Exactly solvable pieces for the spin-1 Heisenberg model on a bond-depleted checkerboard lattice, J = (1, 1, 1, 3/4)

Spins 1 sit on an infinite checkerboard lattice with 1/3 of its bonds removed. Its 2D cell has four sites (A1, A2, B, C), and B(1,0) is B shifted by (1,0) cells. Each cell's eight bonds form four symmetry classes:
class 1, J₁ = 1: A1–B, A2–B (making three-site paths)
class 2, J₂ = 1: A1–B(1,0), A2–B(1,0) (making three-site paths)
class 3, J₃ = 1: A1–C, A2–C(0,1) (making three-site paths)
class 4, J₄ = 3/4: A1–A1(1,0), A2–A2(1,0) (making chains)
H = Σ J Sᵢ·Sⱼ counts each bond once, with ħ = 1. Bound the ground-state energy per site, e.

Decimal bounds are rounded outwards (lower ones down, upper ones up). Gaps and percentages come from the printed numbers.

Let cₖ be the mean of ⟨S·S⟩ over class k. The classes have 1/2, 1/2, 1/2 and 1/2 bonds per site, so e = (1/2)c₁ + (1/2)c₂ + (1/2)c₃ + (3/8)c₄. An operator inequality on a small piece, averaged over its symmetry copies, constrains c₁, c₂, c₃ and c₄ in any state. Minimizing e under such constraints gives a lower bound. A piece's sites are numbered as listed, and a sum of spins shares its letter with its quantum number.

Single bonds allow −2 ≤ c₁, c₂, c₃, c₄ ≤ 1, so e ≥ −15/4, with the optimum c = (−2, −2, −2, −2).

Stars.
(a) On the three-arm star {A1, B, C, B(1,0)}, K = S₂+S₃+S₄ and T = S₁+K give S₁·K = (1/2)T(T+1) − (1/2)K(K+1) − 1, with minimum −4 at (K, T) = (3, 2) (next −3 at (2, 1), then −2 at (1, 0)). Its bonds 1–2 (class 1), 1–4 (class 2) and 1–3 (class 3) give c₁ + c₂ + c₃ ≥ −4, which the last optimum's −6 violates.
(b) On the four-arm star {A1, B, C, A1(1,0), B(1,0)}, K = S₂+S₃+S₄+S₅ and T = S₁+K give S₁·K = (1/2)T(T+1) − (1/2)K(K+1) − 1, with minimum −5 at (K, T) = (4, 3) (next −4 at (3, 2), then −3 at (2, 1)). Its bonds 1–2 (class 1), 1–5 (class 2), 1–3 (class 3) and 1–4 (class 4) give c₁ + c₂ + c₃ + c₄ ≥ −5, which the last optimum's −8 violates.
By (a) and (b), e = (1/8)(c₁ + c₂ + c₃) + (3/8)(c₁ + c₂ + c₃ + c₄) ≥ −1/2 − 15/8 = −19/8, now at c = (−1, −3/2, −3/2, −1).

Simplices.
(c) On the triangle {A1, B, A1(−1,0)}, T = S₁+S₂+S₃ gives S₁·S₂ + S₁·S₃ + S₂·S₃ = (1/2)T(T+1) − 3, with minimum −3 at T = 0 (next −2 at 1, then 0 at 2). Its bonds 1–2 (class 1), 2–3 (class 2) and 1–3 (class 4) give c₁ + c₂ + c₄ ≥ −3, which the last optimum's −7/2 violates.
The new optimum also rests on a piece of an earlier kind.
(d) On the two-arm star {C, A1, A2(0,−1)}, K = S₂+S₃ and T = S₁+K give S₁·K = (1/2)T(T+1) − (1/2)K(K+1) − 1, with minimum −3 at (K, T) = (2, 1) (next −2 at (1, 0), then −1 at (1, 1) and (2, 2)). Its two bonds of class 3 give 2c₃ ≥ −3, which the last optimum's −3 just meets.
By (d), (a) and (c), e = (3/16)(2c₃) + (1/8)(c₁ + c₂ + c₃) + (3/8)(c₁ + c₂ + c₄) ≥ −9/16 − 1/2 − 9/8 = −35/16, now at c = (−1, −3/2, −3/2, −1/2).

Complete multipartite pieces gain nothing, as c = (−1, −3/2, −3/2, −1/2) still satisfies the one inequality kept for these pieces: 2c₁ + 2c₂ ≥ −6, from equal weights on the square {A1, A2, B, B(1,0)} (opposite corners first).

Pieces with weighted inner bonds.
(e) On the bow tie {B, A1, A1(−1,0), A2, A2(−1,0)}, K = S₂+S₃, L = S₄+S₅, M = K+L and T = S₁+M give 2S₁·M + S₄·S₅ + S₂·S₃ = T(T+1) − M(M+1) + (1/2)L(L+1) + (1/2)K(K+1) − 6, with minimum −8 at (K, L, M, T) = (1, 1, 2, 1), (1, 2, 3, 2) and (2, 2, 4, 3) (next −7 at (0, 1, 1, 0) and (0, 2, 2, 1)), up to swapping like groups of sites. Its bonds 1–2, 1–4 (class 1), 1–3, 1–5 (class 2) and 2–3, 4–5 (class 4), counted with their weights, give 4c₁ + 4c₂ + 2c₄ ≥ −8, which the last optimum's −11 violates.
(f) On the 6-site piece {A1, C, B, A1(−1,0), A1(1,0), B(1,0)}, K = S₃+S₄, L = S₅+S₆, M = S₂+K+L and T = S₁+M give 2S₁·M + S₅·S₆ + S₃·S₄ = T(T+1) − M(M+1) + (1/2)L(L+1) + (1/2)K(K+1) − 6, with minimum −10 at (K, L, M, T) = (1, 1, 3, 2), (1, 2, 4, 3) and (2, 2, 5, 4) (next −9 at (0, 1, 2, 1) and (0, 2, 3, 2)), up to swapping like groups of sites. Its bonds 1–3, 5–6 (class 1), 1–6, 3–4 (class 2), 1–2 (class 3) and 1–4, 1–5 (class 4), counted with their weights, give 3c₁ + 3c₂ + 2c₃ + 4c₄ ≥ −10, which the last optimum's −25/2 violates.
By (d), (e) and (f), e = (1/5)(2c₃) + (7/80)(4c₁ + 4c₂ + 2c₄) + (1/20)(3c₁ + 3c₂ + 2c₃ + 4c₄) ≥ −3/5 − 7/10 − 1/2 = −9/5, now at c = (−4/5, −1, −3/2, −2/5).

Trial states give upper bounds.
Point the spins in a plane, with A1 at 0°, A2 at 0°, B at 135°, C at 180°, and turn them by 90° and 0° per cell along the two axes. Then c₁ = cos 135°, c₂ = cos 135°, c₃ = cos 180° and c₄ = cos 90°, so e ≤ −1.2071.
Put B and C down and A1 and A2 up in every cell. Then 2 of 2, 2 of 2, 2 of 2 and 0 of 2 bonds are antiparallel, so c = (−1, −1, −1, 1) and e ≤ −9/8 = −1.125.
On each antiparallel bond, with i up and j down, now apply exp(−2iθ SˣᵢSʸⱼ), and write s = sin θ, u = cos θ. These gates commute, and a partner of spin S shortens a site's mean spin by u^(2S). Summing 2S over a site's partners gives m = 6 (A1, A2), 8 (B) and 4 (C). With g = uᵐ⁻¹, a gated bond's ⟨S·S⟩ is multiplied by gᵢgⱼ + s(gᵢ + gⱼ), and any other's by u^(2S) for each partner that its ends don't share:
  c₁ = −u¹² − su⁵ − su⁷
  c₂ = −u¹² − su⁵ − su⁷
  c₃ = −u⁸ − su³ − su⁵
  c₄ = u⁸
At s = 0.2, c ≈ (−1.1367, −1.1367, −1.2181, 0.8493) and e ≤ −1.4272.
Or isolate the square {A1, A2, B, B(1,0)} and the bonds {A2(0,1), C(0,2)} and {A1(0,1), C(0,1)}, repeated by (2,0) and (1,−1). Rotation-averaged ground states make all other bonds vanish. On {A1, A2, B, B(1,0)}, K = S₁+S₂, L = S₃+S₄ and T = K+L give K·L = (1/2)T(T+1) − (1/2)L(L+1) − (1/2)K(K+1), with minimum −6 at (K, L, T) = (2, 2, 0). So e ≤ (−6 − 2 × 2)/8 = −5/4 = −1.25.

Each row keeps the pieces above it, except in the last column. Gaps run from the exact fractions above to the −1.4272 of the gated state, relative to its magnitude.
pieces added | inequalities kept for these pieces (the strongest for each left side) | e ≥ | gap | e ≥ from these and single bonds
single bonds | 8 | −3.7500 | 163% | −3.7500
stars | 24 | −2.3750 | 66% | −2.3750
simplices | 1 | −2.1875 | 53% | −2.6250
complete multipartite pieces | 1 | −2.1875 | 53% | −3.2500
pieces with weighted inner bonds | 83 | −1.8000 | 26% | −2.0000
The last column also rests on:
  for simplices, e = (1/8)c₁ + (1/8)c₂ + (1/2)c₃ + (3/8)(c₁ + c₂ + c₄) ≥ −1/4 − 1/4 − 1 − 9/8 = −21/8
  for complete multipartite pieces, e = (1/2)c₃ + (3/8)c₄ + (1/4)(2c₁ + 2c₂) ≥ −1 − 3/4 − 3/2 = −13/4
  for pieces with weighted inner bonds, e = (2/5)c₃ + (7/80)(4c₁ + 4c₂ + 2c₄) + (1/20)(3c₁ + 3c₂ + 2c₃ + 4c₄) ≥ −4/5 − 7/10 − 1/2 = −2
Of the inequalities kept in all rows together, 102 aren't printed above, as no bound in the table needs them.

So −1.8000 ≤ e ≤ −1.4272. The gated state leaves slack 0.5638 in (d), 0.6050 in (e) and 4.1408 in (f). Multiplied by 1/5, 7/80 and 1/20, that is 30%, 14% and 56% of the gap of 0.3728. With e ≤ −1.4272, single bonds and the lettered inequalities force −1.500 ≤ c₃ ≤ −0.568; c₄ ≥ −1.679.

Varying J₃ alone also uses:
  3c₁ + 3c₂ + 4c₄ ≥ −8, from weights 2 (1–2, 1–3, 1–4, 1–5) and 1 (2–3, 4–5) on the bow tie {A1, B, A1(−1,0), A1(1,0), B(1,0)}
The bound is then a broken line:
J₃ | optimal c | e ≥
0 to 1/5 | (−1, −3/5, −1, −4/5) | −11/10 − (1/2)J₃
1/5 to 2 | (−4/5, −1, −3/2, −2/5) | −21/20 − (3/4)J₃